The saturation field of a spin-½ Heisenberg strip with four sites, one square and two pentagons per cell

Each cell n ∈ ℤ has spins aₙ, bₙ, cₙ and dₙ of length ½ (ħ = 1), and

H = H₀ − h Sᶻ_total, with H₀ = Σₙ [aₙ·bₙ + aₙ·cₙ + aₙ·dₙ + cₙ·bₙ₊₁ + dₙ·bₙ₊₁ + bₙ·aₙ₊₁].

Bracket h_sat, the least h at which the polarized state is a ground state.

Upper bounds are rounded up.

The polarized state has ⟨H₀⟩ = 1.5 per cell. A magnon (one spin lowered by a step) of momentum k costs an eigenvalue of h + T, where the Hermitian matrix T has

T_aa = −2, T_bb = −2, T_cc = −1, T_dd = −1, T_ab = 0.5 (1 + e^(−ik)), T_ac = 0.5, T_ad = 0.5, T_bc = 0.5 e^(−ik), T_bd = 0.5 e^(−ik), T_cd = 0.

With u = cos k, det(h + T) = (h − 1)(h³ − 5h² − 0.5uh + 6.5h + u² + u − 2). This is h(h − 2)(h − 3)(h − 1) at k = 0 and (h − 2)(h − 1)(h² − 3h + 1) at k = π. Over all k, the largest root in h occurs at k ≈ 0.408π. Below it a magnon lowers the energy, so h_sat ≥ h₁ ≈ 3.142218.

For each spin let ν = ½ − Sᶻ and β = S⁺. Then, summing the quadratic form over sites, H = const + β†(h + T)β + V, with

V = Σₙ [ν(aₙ)ν(bₙ) + ν(aₙ)ν(cₙ) + ν(aₙ)ν(dₙ) + ν(cₙ)ν(bₙ₊₁) + ν(dₙ)ν(bₙ₊₁) + ν(bₙ)ν(aₙ₊₁)].

Every part is nonnegative at h₁, so h_sat = h₁ exactly.

For comparison, H is the sum of the translates of

K = (1/2) (a₁·b₁ + a₂·b₂) + a₁·c₁ + a₁·d₁ + c₁·b₂ + d₁·b₂ + b₁·a₂ − h[(1/2) (aᶻ₁ + aᶻ₂ + bᶻ₁ + bᶻ₂) + cᶻ₁ + dᶻ₁],

whose polarized state lies below all its states with 1, 2, 3 and 4 magnons beyond h ≈ 3.4142, 3.018, 2.470 and 1.354 respectively (no larger number needs more than the highest of these), so h_sat ≤ 3.415. Adding to K the best terms that cancel between translates gives 3.14222.

With coupling g on bₙ·aₙ₊₁, the cluster d₁…c₃ confirms each h₁ as h_sat to 0.00001:

g | h₁ | reached at
−1 | (3 + √5)/2 ≈ 2.6180 | k = π
0.25 | 2.6314 | k ≈ 0.702π
0.5 | 2.7650 | k ≈ 0.519π
1.5 | 3.5731 | k ≈ 0.342π
2 | 4.0328 | k ≈ 0.282π
3 | 5.0014 | k ≈ 0.131π